9 repelling beads joined by 12 springs into a 3×3 grid

Classical beads a to i move in three dimensions. Each of the springs ab, af, bc, be, cd, de, di, ef, eh, fg, gh, hi has the energy r²/2, and each of the 36 pairs of beads adds 1/r, r being their distance. Springs can cross. Enclose the lowest energy E₀.

Bounds are rounded outwards (lower ones down, upper ones up), the best c down, and energies in other dimensions up. Gaps come from the printed bounds.

For any w > 0, 1/r ≥ m(w) − wr²/2 with m = (3/2)w^(1/3), and equality at w = 1/r³. Giving each pair a weight w leaves Σ m(w) plus a quadratic form in the positions, with the matrix Ω = L − L(w), where L is the springs' graph Laplacian and L(w) that of the weights. So Ω ⪰ 0 proves E₀ ≥ Σ m(w).

Equal weights. The degrees are 2, 3, 2, 3, 4, 3, 2, 3, 2, and det(λ − L) = λ(λ − 1)²(λ − 2)(λ − 3)²(λ − 4)²(λ − 6). Its lowest nonzero root, 1, must cover the eigenvalue 9w of L(w), so w = 0.1111 (rounded down) and E₀ ≥ 25.95.

Paths. There are 12, 14, 8, 2 pairs at graph distances D = 1, 2, 3, 4. Try w = c/D³. By Cauchy–Schwarz a pair's r² is at most D times the sum of r² along a shortest path, so it loads each spring there by c/D², shared equally among such paths. The loads, divided by c, are
be de ef eh: 1 + 3/4 + (8/3)/9 + (2/3)/16 = 2.088
ab af bc cd di fg gh hi: 1 + 2/4 + (5/3)/9 + (2/3)/16 = 1.7269
Loads up to 1 keep Ω ⪰ 0, so c ≈ 0.4789. The unrounded c gives m ≈ 1.1736, 0.5868, 0.3912, 0.2934 and E₀ ≥ 26.01. Testing Ω directly allows c = 0.6397, for 28.64.

Free weights. E is convex in the Gram matrix of the beads, so its minimum in 8 dimensions is easy to find, and its unrounded distances give the best w, here rounded down.
pairs | D | r | w | m
ab af bc cd di fg gh hi | 1 | 1.259 | 0.501 | 1.1913
be de ef eh | 1 | 1.309 | 0.445 | 1.1452
ac ag ci gi | 2 | 2.515 | 0.0628 | 0.5962
ae ce eg ei | 2 | 1.779 | 0.177 | 0.8422
bd bf dh fh | 2 | 1.852 | 0.157 | 0.8092
bh df | 2 | 2.619 | 0.0556 | 0.5725
ad ah bg bi cf ch dg fi | 3 | 2.859 | 0.0428 | 0.5247
ai cg | 4 | 3.557 | 0.0222 | 0.4216
Ω has the diagonal 0.588, 1.098, 0.588, 1.098, 1.512, 1.098, 0.588, 1.098, 0.588, and exact elimination finds only the positive pivots 0.588, 0.674, 0.286, 0.546, 0.524, 0.009, 0.187, 0.008. So E₀ ≥ 29.287. Weights of 14 digits (<0.01 s) give 29.300922, and with the best of 150 descents in 3D,
29.300922 ≤ E₀ ≤ 29.300923.

Relative to the upper bound, the gap is 11% with equal weights, 11% with paths, 2.3% with the best c and under 0.0001% with free weights. The relaxed optimum spans 2 dimensions (numerically), with Σx² = 9.76, 9.76 along its principal axes. In a ground state the form ½ Σ Ω_ij x_i·x_j of the 14-digit weights can't exceed their gap, 1×10⁻⁶. Past its lowest 3, the eigenvalues of that Ω exceed 0.48, so the squared distances from a plane sum to at most 5×10⁻⁶. In 1D the best found is 39.062.